An acceptor in a spherical valence band without spin–orbit coupling in an exchange field

The Luttinger parameters are γ₁ = 1 and γ₂ = γ₃ = 0.1. With spin-1 matrices J, in effective atomic units, H = 0.7p² − 0.3(p·J)² − 0.05J_z − 1/r. Enclose E, the lowest level with F_z = L_z + J_z = 1 and even parity, in the 3D continuum.

Bounds are rounded outwards (lower ones down, upper ones up). Gaps and percentages come from the printed numbers.

The bands' inverse masses are 0.8 and 1.4. At p = 0 the states J_z = 1, 0, −1 have energies −0.05, 0 and 0.05, so the lowest edge is E₀ = −0.05. The kinetic energy is ½p·Gp for a 9×9 matrix G, whose symmetric choice has eigenvalues 0.5 (×3), 1.1 (×5) and 2. The momenta commute, so 0.3iε_abc J_c can be added to G_ab for free, which makes them 0.8 (×8) and 2.6.

The kinetic energy is at least 0.4p², and the sector's lowest Coulomb level has n = 1, so E ≥ −1/(2·0.8·1²) − 0.05 ≥ −0.6750. From above, the trial function e^(−λr) with nℓ, m, spin = 1s, 0, 1 has ⟨H⟩ = 0.5λ² − λ − 0.05, and λ = 1 gives E ≤ −0.55.

To prove E ≥ ε, show that H − ε has no negative eigenvalue. For a share t of the kinetic energy, write H − ε = [t(p² + λ²)/2 − 1/r] + W. The bracket is diagonal in the Sturmians, which are Coulomb functions with the common exponent λ and ⟨1/r⟩ = 1. Its entries are tλn − 1, with n = radial nodes + ℓ + 1, so only the first few are negative. W is a sum of squares ‖Xψ‖². Projecting each Xψ on a few Sturmians can only lower it, and leaves a finite matrix (Bazley–Fox).

Take t = 0.79, λ = 1.2 and ε = −0.6189, so that W = ½p·(G − 0.79)p + diag(0.0001, 0.0501, 0.1001). Drop the last term, which is positive. Let c₁ to c₁₀ be ψ's coefficients on (nℓ, m, spin) = (1s, 0, 1), (2s, 0, 1), (3s, 0, 1), (3d, 2, −1), (3d, 1, 0), (3d, 0, 1), (4s, 0, 1), (4d, 2, −1), (4d, 1, 0), (4d, 0, 1). The bracket is nonnegative on all others, and on these it gives
  −0.052c₁² + 0.896c₂² + 1.844c₃² + 1.844c₄² + 1.844c₅² + 1.844c₆² + 2.792c₇² + 2.792c₈² + 2.792c₉² + 2.792c₁₀².
Projected on n ≤ 3, the term in p·(G − t)p adds
  0.1134(c₁ + (√2/3)c₂ − (√3/3)c₃ + (40/21)c₄ − (20√2/21)c₅ + (20√6/63)c₆ − (1/3)c₇ + (20√6/63)c₈ − (20√3/63)c₉ + (20/63)c₁₀)²
  + 0.1260(c₂ − (√2/2)c₇ + (20√3/21)c₈ − (10√6/21)c₉ + (10√2/21)c₁₀)²
  + 0.02777(c₄ − (10√2/27)c₅ + (10√6/81)c₆ + (√6/6)c₈ − (10√3/81)c₉ + (10/81)c₁₀)²
  + 0.009867(c₅ − (10√3/111)c₆ + (√6/6)c₉ − (5√2/111)c₁₀)²
  + 0.007849(c₆ + (√6/6)c₁₀)²
  + 0.02314(c₈ − (10√2/27)c₉ + (10√6/81)c₁₀)²
  + 0.008222(c₉ − (10√3/111)c₁₀)²
  + 0.006541(c₁₀)².
The sum has the diagonal 0.0614, 1.05, 1.88, 2.28, 2.07, 1.92, 2.87, 3.23, 3.02, 2.87. Eliminating c₁₀ down to c₁ gives the pivots 2.87, 3.01, 3.19, 2.85, 1.92, 2.05, 2.21, 1.87, 1.01, 0.027. With no negative pivots, E ≥ −0.6189.

Now every square is projected on n ≤ N + 1 and ℓ ≤ max ℓ + 1. The upper bound is Rayleigh–Ritz's on n ≤ N, with its own λ, and both are checked in interval arithmetic.
N | max ℓ | functions | λ | t | lower | upper | gap/binding | seconds, given λ
1 | 0 | 1 | 1.2 | 0.76 | −0.603 | −0.550 | 0.10 | 0.1
2 | 1 | 2 | 1.1 | 0.79 | −0.5895 | −0.550 | 0.074 | 0.1
3 | 2 | 6 | 1.1 | 0.79 | −0.5850 | −0.5786 | 0.012 | 0.2
5 | 4 | 17 | 1.1 | 0.79 | −0.5821 | −0.58006 | 0.0038 | 0.2
7 | 5 | 31 | 1.1 | 0.79 | −0.58126 | −0.580446 | 0.0015 | 0.2
10 | 6 | 64 | 1.1 | 0.79 | −0.58083 | −0.580497 | 6.3e-4 | 0.2
14 | 7 | 104 | 1.1 | 0.79 | −0.58066 | −0.580515 | 2.7e-4 | 0.2
20 | 8 | 200 | 1.1 | 0.79 | −0.580571 | −0.5805190 | 9.8e-5 | 0.4
28 | 10 | 358 | 1.1 | 0.79 | −0.580540 | −0.5805198 | 3.8e-5 | 1
40 | 13 | 634 | 1.1 | 0.79 | −0.5805273 | −0.5805199 | 1.4e-5 | 2
The binding energy obeys 0.5305199 ≤ E₀ − E ≤ 0.5305273, and relative gaps use its lower end. The earlier lower bounds fall short of the best upper one by 18% (heaviest mass) and 7.2% (the worked projection).

Keeping only the lowest angular momenta, at N = 20 and the same λ, with t searched afresh:
max ℓ | its weight in ψ at N = 40 (uncertified) | lower | upper
0 | 0.9782 | −0.5840 | −0.549
2 | 0.0217 | −0.580571 | −0.5805190
4 | 1.5e-9 | −0.580571 | −0.5805190
6 | <1e-12 | −0.580571 | −0.5805190

The best Ritz function's moments (uncertified), with the first trial's in brackets, are ⟨1/r⟩ ≈ 1.06 (1.00), ⟨r⟩ ≈ 1.42 (1.50), ⟨p²⟩ ≈ 1.19 (1.00), ⟨J_z⟩ ≈ 0.969 (1.00) and ⟨J_z²⟩ ≈ 0.993 (1.00).

Varying the coefficient of −J_z:
coefficient of −J_z | E₀ | binding at least | at most
0 | 0 | 0.53223 | 0.53226
0.025 | −0.025 | 0.53133 | 0.53136
0.05 | −0.05 | 0.53051 | 0.53053
0.1 | −0.1 | 0.52907 | 0.52910
0.2 | −0.2 | 0.52673 | 0.52676

The sector's lowest level of H + gJ_z is concave in g, and its slope is the mean ⟨J_z⟩. So the chords between lower bounds at ±g and E ≤ −0.5805199 enclose that mean.
g | lower at g | lower at −g | mean ≥ | ≤
0.01 | −0.5708463 | −0.5902189 | 0.9673 | 0.9699
0.002 | −0.5785902 | −0.5824648 | 0.9648 | 0.9725
0.0002 | −0.5803336 | −0.5807204 | 0.931 | 1.003